The ground-state spin of Mn₉Cr₃ as a 12-site fragment of the face-centred cubic lattice

Sites 1, 3, 7 are Cr³⁺ (s = 3/2); sites 2, 4, 5, 6, 8…12 are Mn²⁺ (s = 5/2). H = Σ J Sᵢ·Sⱼ over 21 bonds (model values, cm⁻¹):
J = 20 on 1–3, 1–7, 3–7
J = 12 on 1–4, 1–8, 3–5, 3–9, 7–10, 7–11
J = 3 on 2–4, 2–8, 4–5, 4–8, 5–6, 5–9, 6–9, 8–10, 9–11, 10–11, 10–12, 11–12
Without diagonalizing, which total spin from 0 to 27 has the least energy E(S)? M is the total Sᶻ.

Bounds are rounded outwards (lower ones down, upper ones up). Differences and the percentage come from the printed bounds.

Lieb–Mattis fails on the loop 1–3–7–1, with its 3 antiferromagnetic bonds. A best collinear state turns 3, 4, 6, 8, 10, 11 down and frustrates 1–7, 4–8, 5–9, 8–10, 10–11, for an energy −630 + 2×120 = −390 and |M| = 1.

S(A) sums the spins on the sites A, and a ⊗ b → c gives the sizes of two spins and of their sum. In a coupled state Sᵢ acts as gᵢS(A) (projection theorem), with g = 1 at first. Joining A to B adds the energy K times the product S(A)·S(B), where K = Σ J gᵢgⱼ over the bonds between them:
  Align S(1,2) to 4: g = 3/8 for s = 3/2 and 5/8 for s = 5/2.
  Align S(3,6,11) to 13/2: g = 3/13 for s = 3/2 and 5/13 for s = 5/2.
  Align S(5,9) to 5: g = 1/2, inner bonds 3×6.25 = 18.75.
  Align S(7,12) to 4: g = 3/8 for s = 3/2 and 5/8 for s = 5/2.
  S(1,2) with S₄, 4 ⊗ 5/2 → 3/2: product (3.75 − 20 − 8.75)/2 = −12.5, K = 12×(3/8) + 3×(5/8) = 6.375, energy −79.6875; g scales by (20 − 12.5)/3.75 = 2 and −1.
  S(1,2,4) with S₈, 3/2 ⊗ 5/2 → 1: product (2 − 3.75 − 8.75)/2 = −5.25, K = 12×(3/4) + 3×(5/4) + 3×(−1) = 9.75, energy −51.1875; g scales by (3.75 − 5.25)/2 = −3/4 and 7/4.
  S(1,2,4,8) with S₁₀, 1 ⊗ 5/2 → 3/2: product (3.75 − 2 − 8.75)/2 = −3.5, K = 3×(7/4) = 5.25, energy −18.375; g scales by (2 − 3.5)/3.75 = −2/5 and 7/5.
  S(1,2,4,8,10) with S(7,12), 3/2 ⊗ 4 → 5/2: product (8.75 − 3.75 − 20)/2 = −7.5, K = 20×(9/40)×(3/8) + 12×(3/8)×(7/5) + 3×(5/8)×(7/5) = 10.6125, energy −2547/32; g scales by (3.75 − 7.5)/8.75 = −3/7 and 10/7.
  S(1,2,4,7,8,10,12) with S(5,9), 5/2 ⊗ 5 → 15/2: product (63.75 − 8.75 − 30)/2 = 12.5, K = 3×(9/70)×(1/2) = 27/140, energy 135/56; g scales by (8.75 + 12.5)/63.75 = 1/3 and 2/3.
  S(1,2,4,5,7,8,9,10,12) with S(3,6,11), 15/2 ⊗ 13/2 → 1: product (2 − 63.75 − 48.75)/2 = −55.25, K = 1679/364, energy −28543/112.
So min E ≤ 18.75 − 79.6875 − 51.1875 − 18.375 − 2547/32 + 135/56 − 28543/112 = −14801/32, with S = 1. A matrix-product state certifies E(0) ≤ −508.48. Any sector with a lower bound above that is out.

Split H − 25.5M into solvable pieces, whose minima add up to a lower bound. M′ is a piece's own M:
  3 S₂·S₄ − 12M′ is least at 5/2 ⊗ 5/2 → 3: 3×(−2.75) − 12×3 = −44.25; likewise S₂·S₈, S₅·S₆, S₆·S₉, S₁₀·S₁₂ and S₁₁·S₁₂
  6 S₁·S(4,8) is least at 3/2 ⊗ 5 → 7/2: 6×(−9) = −54; likewise S₃·S(5,9) and S₇·S(10,11)
  8.5 S(1,3,7)² − 6M′ is least at spin 1/2: 8.5×0.75 − 6×(1/2) = 3.375
  1.5 S(1,4,8)² − 7.5M′ is least at spin 3/2: 1.5×3.75 − 7.5×(3/2) = −5.625; likewise S(3,5,9)² and S(7,10,11)²
  3 S(1,5)·S(3,4) − 6M′ is least at 4 ⊗ 4 → 1: 3×(−19) − 6×1 = −63; likewise S(1,10)·S(7,8) and S(3,11)·S(7,9)
Bonds in several pieces get their full J: 17 + 3 = 20 on 1–3; 6 + 2×3 = 12 on 1–4 (and bonds equivalent by symmetry). The pieces' fields total 7.5 + 3×6 = 25.5 on 1, 3, 7; 2×12 = 24 on 2, 6, 12; 12 + 7.5 + 6 = 25.5 on 4, 5, 8, 9, 10, 11. The field missing on single spins costs at most 3×1.5×(5/2) = 11.25. Subtract the squares' s(s+1) terms, 191.25. The sum is −6×44.25 − 3×54 + 3.375 − 3×5.625 − 3×63 − 11.25 − 191.25 = −832.5, so at M = S, E(S) ≥ −832.5 + 25.5S. That reaches −508.48 at S ≈ 12.71, and excludes S ≥ 13.

A moment bound minimizes ⟨H⟩ requiring only ⟨O†O⟩ ≥ 0 for spin polynomials O of a given degree (at degree 3, scalars and vectors on connected sites), and that S² acts as S(S+1) in the moments used. Optimality adds two facts about a sector's lowest state: ⟨[H, Sᵢ·Sⱼ×Sₖ]⟩ = 0, and ⟨[O, [H, O]]⟩ ≥ 0 for O = Σ c Sᵢ·Sⱼ. Certified bounds on E(S) (costs are for S = 0), with a dash where one wasn't run:
S | multiplets | degree 1 (14 moments, <0.1 s) ≥ | degree 2 (408, 0.3 s) ≥ | + optimality (408, 0.7 s) ≥ | + degree 3 (2266, 9 s) ≥ | trial ≤
0 | 722,504 | −663.11 | −514.99 | −513.99 | −509.16 | −508.48
1 | 2,103,000 | −661.50 | −513.61 | −512.59 | −507.72 | −505.99
2 | 3,299,126 | −658.28 | −510.68 | −509.64 | −504.64 | –
3 | 4,216,786 | −653.42 | −506.15 | – | – | –
4 | 4,799,412 | −646.88 | −499.95 | – | – | –
5 | 5,032,940 | −638.63 | −491.98 | – | – | –
6 | 4,943,548 | −628.61 | −482.18 | – | – | –
7 | 4,589,220 | −616.78 | −470.46 | – | – | –
8 | 4,047,376 | −603.07 | −456.73 | – | – | –
9 | 3,401,312 | −587.44 | −440.97 | – | – | –
10 | 2,728,068 | −569.81 | −423.13 | – | – | –
11 | 2,089,628 | −550.14 | −403.17 | – | – | –
12 | 1,528,348 | −528.36 | −381.05 | – | – | –
The spins not listed are already excluded.

Degree 1 removes none; degree 2 removes S = 3 to 12; optimality removes none; degree 3 removes S = 1 and 2. E(0) is enclosed to 0.68 cm⁻¹ (0.13% of 508.48). So the ground state has S = 0, and not the collinear 1. The lowest level of another spin lies between −507.72 + 508.48 = 0.76 and −505.99 + 509.16 = 3.17 cm⁻¹ higher.

Uncertified, symmetrized ⟨Sᵢ·Sⱼ⟩ at S = 0 in the last relaxation (trial state in brackets), for one bond of each symmetry class: −1.28 (−1.27) on 1–3, −4.13 (−4.14) on 1–4, −7.00 (−7.00) on 2–4, −6.15 (−6.13) on 4–5, 5.17 (5.18) on 4–8.